A sum of squares for a compass model on a graph of five sites and seven bonds

Each site has a spin ½ with Pauli matrices X, Y, Z, and a string is a product of these. Enclose the lowest eigenvalue E₀ of
  (a) H = −Y₁Y₂ − Z₁Z₃ − X₁X₄ − X₂X₃ − Z₂Z₄ − Y₃Y₄ − X₄X₅
  (b) H = 2Z₁Z₂ + 2Y₁Y₃ + X₁X₄ + 2X₂X₃ + Y₂Y₄ + Z₃Z₄ + 2Z₄Z₅

Bounds are rounded outwards (lower ones down, upper ones up). Unless stated otherwise, percentages come from the rounded numbers as printed.

(a) Giving each term its own lowest eigenvalue, E₀ ≥ −7. The aim is to write the energy as a constant plus squares A†A, whose means cannot be negative. In A†A, two strings with real coefficients leave a cross term only if they commute, and a relative factor i reverses that. Take
  A₁ = 3 − 6Z₂Z₄ + 2iY₁Z₃X₄ − 3iZ₂Y₃X₄ + 5iZ₂Y₄X₅
    A₁†A₁ = 83 − 36Z₂Z₄ + 24Y₁Z₂Z₃Y₄ − 36Y₃Y₄ − 60X₄X₅
  A₂ = 5 − 2Y₁Y₂ − 2Z₁Z₃ − 2X₁X₄ − 2X₂X₃ + iY₁X₂Z₄ − iY₂X₃Z₄ − iX₁Y₃Z₄ − iZ₁X₃Y₄ + 2iX₂Z₃Y₄
    A₂†A₂ = 49 − 20Y₁Y₂ − 20Z₁Z₃ − 20X₁X₄ − 20X₂X₃ − 8Z₂Z₄ − 8Y₁Z₂Z₃Y₄ − 8Y₃Y₄ + 2X₁X₂X₃X₄
Let W = A₁†A₁ + 3A₂†A₂, and compare it with the energy term by term:
operator | coefficient in W | in 60H
Y₁Y₂ | 3·(−20) = −60 | −60
Z₁Z₃ | 3·(−20) = −60 | −60
X₁X₄ | 3·(−20) = −60 | −60
X₂X₃ | 3·(−20) = −60 | −60
Z₂Z₄ | −36 + 3·(−8) = −60 | −60
Y₃Y₄ | −36 + 3·(−8) = −60 | −60
X₄X₅ | −60 | −60
Y₁Z₂Z₃Y₄ | 24 + 3·(−8) = 0 | 0
X₁X₂X₃X₄ | 3·2 = 6 | 0
1 | 83 + 3·49 = 230 | 0
So 60H = W − 230 − 6X₁X₂X₃X₄. As ⟨W⟩ ≥ 0 and no string's mean exceeds 1 in size, E₀ ≥ (−230 − 6)/60 = −59/15 ≥ −3.9334.

For an upper bound, start from the uniform mixture with X₂X₃ = X₁X₄ = X₄X₅ = 1. With c = cos θ and s = sin θ, U = exp(iθG/2) has U†PU = cP + i·sPG if P anticommutes with G. Apply U in turn for
  G = Y₁Z₂X₃, c₁ = 15/17, s₁ = −8/17
  G = Z₁X₂Y₃, c₂ = 15/17, s₂ = 8/17
  G = Y₃Z₄X₅, c₃ = 24/25, s₃ = −7/25
  G = Z₂Y₄X₅, c₄ = 12/13, s₄ = 5/13
Only products of the fixed strings have nonzero means in the starting state, so ⟨Y₁Y₂⟩ = −s₁c₄ − c₁s₂s₃s₄ = 1800/3757, ⟨Z₁Z₃⟩ = c₁s₂c₃ = 576/1445, ⟨X₁X₄⟩ = ⟨X₂X₃⟩ = c₁c₂c₃c₄ = 2592/3757, ⟨Z₂Z₄⟩ = c₃s₄ = 24/65, ⟨Y₃Y₄⟩ = −s₃ = 7/25, ⟨X₄X₅⟩ = c₃c₄ = 288/325. This gives ⟨H⟩ = −1800/3757 − 576/1445 − 2592/3757 − 2592/3757 − 24/65 − 7/25 − 288/325 ≤ −3.7929.

Hence −3.9334 ≤ E₀ ≤ −3.7929, a gap of 3.7% of the trial energy's depth below the spectrum's mean (at 0). Numerically (uncertified) E₀ ≈ −3.9147, so the upper bound has 87% of the slack. Of the unrounded lower bound's slack in the ground state, in shares rounded to add up, the squares in turn hold 73%, 27%, and the leftover terms 0%.

(b) Term by term, E₀ ≥ −11. Take
  A₁ = 1 + 6X₁X₄ − 2iZ₁Y₂X₃ + 2iX₁Y₂Z₄ − 6iX₁Y₄Z₅
    A₁†A₁ = 81 + 12X₁X₄ − 24Y₁Y₂X₃X₄ + 24Y₂Y₄ + 72Z₄Z₅
  A₂ = 9 + 4Z₁Z₂ + 4Y₁Y₃ + 4X₂X₃ + 2Z₃Z₄ + 2iY₁Z₂X₄ − iY₂Z₃X₄ − iZ₁Y₃X₄ + iZ₂X₃Y₄
    A₂†A₂ = 140 + 72Z₁Z₂ + 72Y₁Y₃ + 72X₂X₃ + 36Z₃Z₄ + 14Z₁Z₂Z₃Z₄ + 24X₁X₄ + 24Y₁Y₂X₃X₄ + 12Y₂Y₄
Let W = A₁†A₁ + A₂†A₂:
operator | in W | in 36H
Z₁Z₂ | 72 | 72
Y₁Y₃ | 72 | 72
X₁X₄ | 12 + 24 = 36 | 36
X₂X₃ | 72 | 72
Y₂Y₄ | 24 + 12 = 36 | 36
Z₃Z₄ | 36 | 36
Z₄Z₅ | 72 | 72
Y₁Y₂X₃X₄ | −24 + 24 = 0 | 0
Z₁Z₂Z₃Z₄ | 14 | 0
1 | 81 + 140 = 221 | 0
So 36H = W − 221 − 14Z₁Z₂Z₃Z₄. Thus E₀ ≥ (−221 − 14)/36 = −235/36 ≥ −6.5278.

For an upper bound, start from the uniform mixture with Z₁Z₂ = Z₃Z₄ = Z₄Z₅ = −1. Apply U in turn for
  G = Y₁X₃Z₄, c₁ = 4/5, s₁ = 3/5
  G = Z₁Y₂X₃, c₂ = 4/5, s₂ = −3/5
  G = Y₂X₄Z₅, c₃ = 40/41, s₃ = 9/41
  G = X₁Y₄Z₅, c₄ = 40/41, s₄ = −9/41
Then ⟨Z₁Z₂⟩ = ⟨Z₃Z₄⟩ = −c₁c₂c₃c₄ = −1024/1681, ⟨Y₁Y₃⟩ = −s₁c₄ − c₁s₂s₃s₄ = −25572/42025, ⟨X₁X₄⟩ = c₃s₄ = −360/1681, ⟨X₂X₃⟩ = c₁s₂c₃ = −96/205, ⟨Y₂Y₄⟩ = −s₃ = −9/41, ⟨Z₄Z₅⟩ = −c₃c₄ = −1600/1681. This gives ⟨H⟩ = 2·(−1024/1681) + 2·(−25572/42025) − 360/1681 + 2·(−96/205) − 9/41 − 1024/1681 + 2·(−1600/1681) ≤ −6.3183.

Hence −6.5278 ≤ E₀ ≤ −6.3183, a gap of 3.3% of the trial energy's depth below the spectrum's mean (at 0). Numerically E₀ ≈ −6.4289, so the upper bound has 53% of the slack. The squares hold 47%, 53%, and the leftover terms 0%.